When do the charges 1 and −1 bind the state (0,3,0)?

An electron in ℝ³ has H = −½Δ − 1/r_A + 1/r_B in atomic units, with A and B fixed R apart. In ξ = (r_A+r_B)/R and η = (r_B−r_A)/R, that state has axial angular momentum m = 0, no node in ξ and 3 nodes in η. We enclose the critical distance R* beyond which its energy E is negative.

Bounds are rounded outwards (lower ones down, upper ones up). Gaps and percentages come from the printed bounds, and the last table's shares are rounded down.

Far apart it is A's n = 4 parabolic state with n₁ = 0 and n₂ = 3, and E ≈ −1/32 + 1/R + 18/R², whose first two terms cancel at R = 32. By scaling, a level once bound stays so as R grows. At zero energy, 2r_Ar_B·H splits into X = −∂(ξ²−1)∂ and Y = −∂(1−η²)∂ − 2Rη. X is the hyperbolic plane's Laplacian, with the spectrum [¼, ∞). So there are infinitely many levels with 3 η nodes if Y's fourth eigenvalue β is under −¼, and none otherwise.
On series Σ (2l+1)uₗPₗ(η) of Legendre polynomials, Y has the form Σ [(2l+1)(l²+l−2R)uₗ² + 2R(l+1)(uₗ−uₗ₊₁)²]. Dropping squares lowers every eigenvalue, setting coefficients to zero raises it, and the negative pivots of Gaussian elimination count a form's negative eigenvalues. Forms are shown rounded, but their pivots come from the exact ones.

Take R = 41, and drop the squares that reach l ≥ 11. Y + 0.25 leaves a tail ≥ 50.2 and this matrix:
l | diagonal | to l+1 | pivot
0 | 0.25 | −82 | 0.250
1 | 6.75 | −164 | −26889
2 | 31.25 | −246 | 32.3
3 | 85.75 | −328 | −1791
4 | 182.3 | −410 | 242
5 | 332.8 | −492 | −361
6 | 549.3 | −574 | 1220
7 | 843.8 | −656 | 574
8 | 1228 | −738 | 478
9 | 1715 | −820 | 576
10 | 1413 | – | 245
With 3 negative pivots, β ≥ −0.25, so R* ≥ 41.

Take R = 43, and zero the coefficients with l ≥ 11. Y + 0.25 leaves this matrix:
l | diagonal | to l+1 | pivot
0 | 0.25 | −86 | 0.250
1 | 6.75 | −172 | −29577
2 | 31.25 | −258 | 32.3
3 | 85.75 | −344 | −1978
4 | 182.3 | −430 | 242
5 | 332.8 | −516 | −431
6 | 549.3 | −602 | 1167
7 | 843.8 | −688 | 533
8 | 1228 | −774 | 340
9 | 1715 | −860 | −44.8
10 | 2315 | – | 18828
With 4 negative pivots, β < −0.25, so R* < 43.

With R tuned, longer cuts close in on R*:
Legendre terms | R* ≥ | R* < | gap/R* | time
5 | 21.1 | none | – | 2 ms
7 | 28.1 | none | – | 3 ms
9 | 37.3 | 46.8 | 23% | 4 ms
11 | 41.39 | 42.08 | 1.6% | 7 ms
13 | 41.9219 | 41.9285 | 0.016% | 4 ms
15 | 41.927293 | 41.927310 | 4.1×10⁻⁵% | 5 ms
The estimate 32 was 24% too small. Only the dipole moment matters, so for any pair ±q its critical value is between 106.5 and 106.6 debye, at 2.541746 debye to the atomic unit.

Past 41.9, separation at E < 0 encloses the energy:
R | E | share of −1/32, at least | large-R series
46 | [−0.00127, −0.00126] | 4.0% | −0.00100
55 | [−0.00638, −0.00637] | 20% | −0.00712
67 | [−0.0117, −0.0116] | 37% | −0.0123
84 | [−0.0164, −0.0163] | 52% | −0.0168
130 | [−0.0224, −0.0223] | 71% | −0.0225
210 | [−0.0261, −0.0260] | 83% | −0.0261